A lower bound worked in full for diphosphorus (P₂), (4e, 4o)

The bond length is set to 1.89 Å. H is the Coulomb Hamiltonian of 4 electrons in the 4 natural orbitals of a ¹Ag CASSCF/def2-SVP solution, with 13 inner orbitals (5 ag, 1 b₂g, 1 b₃g, 4 b₁u, 1 b₂u, 1 b₃u) kept full.

Orbitals (D2h labels; main atomic weights):
1 (b₂u), 2 (b₃u): π; P 3p 99%
3 (b₂g), 4 (b₃g): π*; P 3p 100%

With E_pq = Σ_σ a†_pσ a_qσ, and leaving out the constant energy of the nuclei and inner orbitals, H = Σ h_pq E_pq + ½ Σ (pq|rs)(E_pq E_rs − δ_qr E_ps). The integrals below, rounded to whole millihartrees (mEh), define this finite model, whose lower bounds say nothing about the continuum. Those not related to them by permutation symmetry are zero.
h₁₁ = −1354, h₂₂ = −1354, h₃₃ = −1139, h₄₄ = −1139
(11|11) = 354, (22|22) = 354, (33|33) = 351, (44|44) = 351, (11|22) = 323, (11|33) = 316, (11|44) = 343, (22|33) = 343, (22|44) = 316, (33|44) = 320
(12|12) = 16, (13|13) = 11, (14|14) = 97, (23|23) = 97, (24|24) = 11, (34|34) = 15
(12|34) = 14, (13|24) = 11, (14|23) = 76

Enclose its lowest singlet energy E by a trial state and a certificate short enough to check.

Energy bounds are rounded outwards (lower ones down, upper ones up), and floors on eigenvalues and the certificate's constant are rounded down. Gaps come from the printed energies.

The determinant Φ with occupations |2200⟩ has E₀ = 2h₁₁ + 2h₂₂ + (11|11) + (22|22) + 4(11|22) − 2(12|12) = −3448. These orthogonal functions have its spin:
E₃₂E₄₁Φ, with squared norm 4 and coupling to Φ −2(13|24) + 4(14|23) = 282
E₃₂²Φ/2, with coupling to Φ (23|23) = 97, lies −2h₂₂ + 2h₃₃ − (22|22) + (33|33) − 4(11|22) + 4(11|33) + 2(12|12) − 2(13|13) = 409 above it
E₄₁²Φ/2, with coupling to Φ (14|14) = 97
E₃₁²E₄₂²Φ/4, with coupling to Φ 0
On Φ and these, H − E₀ has the lower triangle [0; 282, 2362; 97, 276, 409; 97, 276, 0, 409; 0, 282, 97, 97, 844]. The coefficients 1, −0.08, −0.17, −0.17, 0.06 give E ≤ −3448 − 60.935/1.087 ≤ −3504.05. Full CI, which is numerically exact, gives E ≤ −3506.811, so the correlation energy E₀ − E is 58.811 mEh.

On 4 electrons, H is a sum over pairs of K = (h + h′)/3 + v, where h and h′ act on the pair's two electrons and v is their repulsion. A singlet has on average 3 singlet and 3 triplet pairs. Each costs at least K's lowest eigenvalue for its spin (the D condition). The normalized pair 11 has 2×(−1354)/3 + 354 = −548.7, and 12 has (−1354 − 1354)/3 + 323 ± 16. Here are K's blocks, as rounded lower triangles, each with a floor on its eigenvalues that was proved by exact elimination.
Singlet 11, 22, 33, 44: [−548.7; 16.0, −548.7; 11.0, 97.0, −408.3; 97.0, 11.0, 15.0, −408.3] ≥ −605.4
Singlet 12, 34: [−563.7; 87.0, −424.3] ≥ −605.5
Singlet 13, 24: [−504.0; 90.0, −504.0] ≥ −594.0
Singlet 14, 23: [−391.0; 25.0, −391.0] ≥ −416.0
Triplet 12, 34: [−595.7; −65.0, −454.3] ≥ −621.1
Triplet 13, 24: [−526.0; −62.0, −526.0] ≥ −588.0
Triplet 14, 23: [−585.0; 3.0, −585.0] ≥ −588.0
So E ≥ −3×605.5 − 3×621.1 = −3679.8, a gap of 294% of the correlation energy.

Holes give the Q condition. The full shell has the Fock elements F₁₁ = −1354 + 354 + 2×323 − 16 + 2×316 − 11 + 2×343 − 97 = 840, F₂₂ = −1354 + 354 + 2×323 − 16 + 2×343 − 97 + 2×316 − 11 = 840, F₃₃ = −1139 + 351 + 2×316 − 11 + 2×343 − 97 + 2×320 − 15 = 1047 and F₄₄ = −1139 + 351 + 2×343 − 97 + 2×316 − 11 + 2×320 − 15 = 1047, and the energy tr(h + F) = −1212. Its 4 holes have −F for h and the same repulsion, and form 3 singlet and 3 triplet pairs.
Singlet 11, 22, 33, 44: [−206.0; 16.0, −206.0; 11.0, 97.0, −347.0; 97.0, 11.0, 15.0, −347.0] ≥ −402.9
Singlet 12, 34: [−221.0; 87.0, −363.0] ≥ −404.3
Singlet 13, 24: [−302.0; 90.0, −302.0] ≥ −392.0
Singlet 14, 23: [−189.0; 25.0, −189.0] ≥ −214.0
Triplet 12, 34: [−253.0; −65.0, −393.0] ≥ −418.6
Triplet 13, 24: [−324.0; −62.0, −324.0] ≥ −386.0
Triplet 14, 23: [−383.0; 3.0, −383.0] ≥ −386.0
So E ≥ −1212 − 3×404.3 − 3×418.6 = −3680.7, a gap of 296%.

Subtracting squares first does better. Let γ_pq = ⟨E_pq⟩ and Γ_pq,rs = Σ_στ ⟨a†_pσ a†_qτ a_sτ a_rσ⟩ = Γ_qp,sr = Γ_rs,pq in a real state, so that ⟨H⟩ = Σ h_pq γ_pq + ½ Σ (pr|qs) Γ_pq,rs. ‖B‖² is ⟨B†B⟩ summed over any spin components, P†_pq = a†_p↑a†_q↓ + a†_q↑a†_p↓ (one term if p = q), and σ_pq = a†_p σ a_q with Pauli's matrices.
s₁ = ‖E₁₄ + E₂₃ + 0.34E₃₂ + 0.34E₄₁‖² = 0.1156γ₁₁ + 0.1156γ₂₂ + γ₃₃ + γ₄₄ + 1.1156Γ₁₄,₄₁ + 1.1156Γ₂₃,₃₂ + 0.68Γ₁₁,₄₄ + 1.36Γ₁₂,₄₃ + 2.2312Γ₁₃,₄₂ + 0.68Γ₂₂,₃₃
s₂ = ‖P†₁₁ + P†₂₂ + 0.24P†₃₃ + 0.24P†₄₄‖² = 2.1152 − γ₁₁ − γ₂₂ − 0.0576γ₃₃ − 0.0576γ₄₄ + 0.5Γ₁₁,₁₁ + 0.5Γ₂₂,₂₂ + 0.0288Γ₃₃,₃₃ + 0.0288Γ₄₄,₄₄ + Γ₁₁,₂₂ + 0.24Γ₁₁,₃₃ + 0.24Γ₁₁,₄₄ + 0.24Γ₂₂,₃₃ + 0.24Γ₂₂,₄₄ + 0.0576Γ₃₃,₄₄
s₃ = ‖E₁₃ + E₂₄‖² = γ₃₃ + γ₄₄ + Γ₁₃,₃₁ + Γ₂₄,₄₂ + 2Γ₁₄,₃₂
s₄ = ‖σ₁₄ + σ₂₃ − 0.27σ₃₂ − 0.27σ₄₁‖² = 0.2187γ₁₁ + 0.2187γ₂₂ + 3γ₃₃ + 3γ₄₄ − 2.1458Γ₁₄,₁₄ − 1.0729Γ₁₄,₄₁ − 2.1458Γ₂₃,₂₃ − 1.0729Γ₂₃,₃₂ + 1.62Γ₁₁,₄₄ + 2.16Γ₁₂,₃₄ + 1.08Γ₁₂,₄₃ − 4.2916Γ₁₃,₂₄ − 2.1458Γ₁₃,₄₂ + 1.62Γ₂₂,₃₃
s₅ = ‖E₂₁ − E₁₂ + 0.9E₃₄ − 0.9E₄₃‖² = γ₁₁ + γ₂₂ + 0.81γ₃₃ + 0.81γ₄₄ + 2Γ₁₂,₂₁ + 1.62Γ₃₄,₄₃ − 2Γ₁₁,₂₂ + 3.6Γ₁₃,₂₄ − 3.6Γ₁₄,₂₃ − 1.62Γ₃₃,₄₄
s₆ = ‖E₂₃ − E₁₄‖² = γ₃₃ + γ₄₄ + Γ₁₄,₄₁ + Γ₂₃,₃₂ − 2Γ₁₃,₄₂
s₇ = ‖E₁₂ + E₂₁ + 0.95E₃₄ + 0.95E₄₃‖² = γ₁₁ + γ₂₂ + 0.9025γ₃₃ + 0.9025γ₄₄ + 2Γ₁₂,₂₁ + 1.805Γ₃₄,₄₃ + 2Γ₁₁,₂₂ + 3.8Γ₁₃,₂₄ + 3.8Γ₁₄,₂₃ + 1.805Γ₃₃,₄₄
s₈ = ‖E₂₂ + E₃₃ − E₁₁ − E₄₄‖² = γ₁₁ + γ₂₂ + γ₃₃ + γ₄₄ + Γ₁₁,₁₁ − 2Γ₁₂,₁₂ − 2Γ₁₃,₁₃ + 2Γ₁₄,₁₄ + Γ₂₂,₂₂ + 2Γ₂₃,₂₃ − 2Γ₂₄,₂₄ + Γ₃₃,₃₃ − 2Γ₃₄,₃₄ + Γ₄₄,₄₄

In ⟨H⟩ − 102s₁ − 24s₂ − 29.1s₃ − 8.6s₄ − 11s₅ − 29.1s₆ − 6s₇ − 6s₈, these coefficients change:
constant: −2.1152×24 ≥ −50.77
γ₁₁: −1354 − 0.1156×102 + 24 − 0.2187×8.6 − 11 − 6 − 6 ≈ −1366.67
γ₂₂: −1354 − 0.1156×102 + 24 − 0.2187×8.6 − 11 − 6 − 6 ≈ −1366.67
γ₃₃: −1139 − 102 + 0.0576×24 − 29.1 − 3×8.6 − 0.81×11 − 29.1 − 0.9025×6 − 6 ≈ −1343.94
γ₄₄: −1139 − 102 + 0.0576×24 − 29.1 − 3×8.6 − 0.81×11 − 29.1 − 0.9025×6 − 6 ≈ −1343.94
Γ₁₁,₁₁: 177 − 0.5×24 − 6 = 159
Γ₁₂,₁₂: 323 + 2×6 = 335
Γ₁₂,₂₁: 16 − 2×11 − 2×6 = −18
Γ₁₃,₁₃: 316 + 2×6 = 328
Γ₁₃,₃₁: 11 − 29.1 = −18.1
Γ₁₄,₁₄: 343 + 2.1458×8.6 − 2×6 ≈ 349.45
Γ₁₄,₄₁: 97 − 1.1156×102 + 1.0729×8.6 − 29.1 ≈ −36.66
Γ₂₂,₂₂: 177 − 0.5×24 − 6 = 159
Γ₂₃,₂₃: 343 + 2.1458×8.6 − 2×6 ≈ 349.45
Γ₂₃,₃₂: 97 − 1.1156×102 + 1.0729×8.6 − 29.1 ≈ −36.66
Γ₂₄,₂₄: 316 + 2×6 = 328
Γ₂₄,₄₂: 11 − 29.1 = −18.1
Γ₃₃,₃₃: 175.5 − 0.0288×24 − 6 ≈ 168.81
Γ₃₄,₃₄: 320 + 2×6 = 332
Γ₃₄,₄₃: 15 − 1.62×11 − 1.805×6 = −13.65
Γ₄₄,₄₄: 175.5 − 0.0288×24 − 6 ≈ 168.81
Γ₁₁,₂₂: 16 − 24 + 2×11 − 2×6 = 2
Γ₁₁,₃₃: 11 − 0.24×24 = 5.24
Γ₁₁,₄₄: 97 − 0.68×102 − 0.24×24 − 1.62×8.6 ≈ 7.95
Γ₁₂,₃₄: 22 − 2.16×8.6 ≈ 3.42
Γ₁₂,₄₃: 152 − 1.36×102 − 1.08×8.6 ≈ 3.99
Γ₁₃,₂₄: 28 + 4.2916×8.6 − 3.6×11 − 3.8×6 ≈ 2.51
Γ₁₃,₄₂: 152 − 2.2312×102 + 2.1458×8.6 + 2×29.1 ≈ 1.07
Γ₁₄,₂₃: 28 + 3.6×11 − 3.8×6 = 44.8
Γ₁₄,₃₂: 22 − 2×29.1 = −36.2
Γ₂₂,₃₃: 97 − 0.68×102 − 0.24×24 − 1.62×8.6 ≈ 7.95
Γ₂₂,₄₄: 11 − 0.24×24 = 5.24
Γ₃₃,₄₄: 15 − 0.0576×24 + 1.62×11 − 1.805×6 ≈ 20.61
Sharing each, unrounded, among its equal moments gives new integrals, and a new K.
Singlet 11, 22, 33, 44: [−593.11; 2.00, −593.11; 5.24, 7.95, −558.34; 7.95, 5.24, 20.61, −558.34] ≥ −595.56
Singlet 12, 34: [−594.11; 3.71, −577.61] ≥ −594.91
Singlet 13, 24: [−593.64; 1.79, −593.64] ≥ −595.43
Singlet 14, 23: [−590.75; 4.30, −590.75] ≥ −595.05
Triplet 12, 34: [−558.11; −0.28, −550.31] ≥ −558.13
Triplet 13, 24: [−557.44; 0.72, −557.44] ≥ −558.16
Triplet 14, 23: [−517.42; 40.50, −517.42] ≥ −557.93
So E ≥ −50.77 − 3×595.56 − 3×558.16 = −3511.93, a gap of 8.7%, and with the short trial state −3511.93 ≤ E ≤ −3504.05.

What each square buys, with the weights optimized afresh each time:
square | E ≥ with those up to it | E ≥ with all but it
s₁ | −3540.9 | −3664.5
s₂ | −3520.6 | −3516.2
s₃ | −3519.3 | −3515.6
s₄ | −3516.5 | −3517.2
s₅ | −3515.9 | −3515.7
s₆ | −3513.6 | −3515.4
s₇ | −3513.5 | −3513.6
s₈ | −3509.8 | −3513.5

A semidefinite program over all squares of aa, a†a† and a†a (DQG) certifies −3509.30 (a gap of 4.2%, in 0.03 s). Adding T1 and T2′, the sums of two squares of cubic operators whose three-electron terms cancel, gives −3507.539 (a gap of 1.2%, in 0.07 s).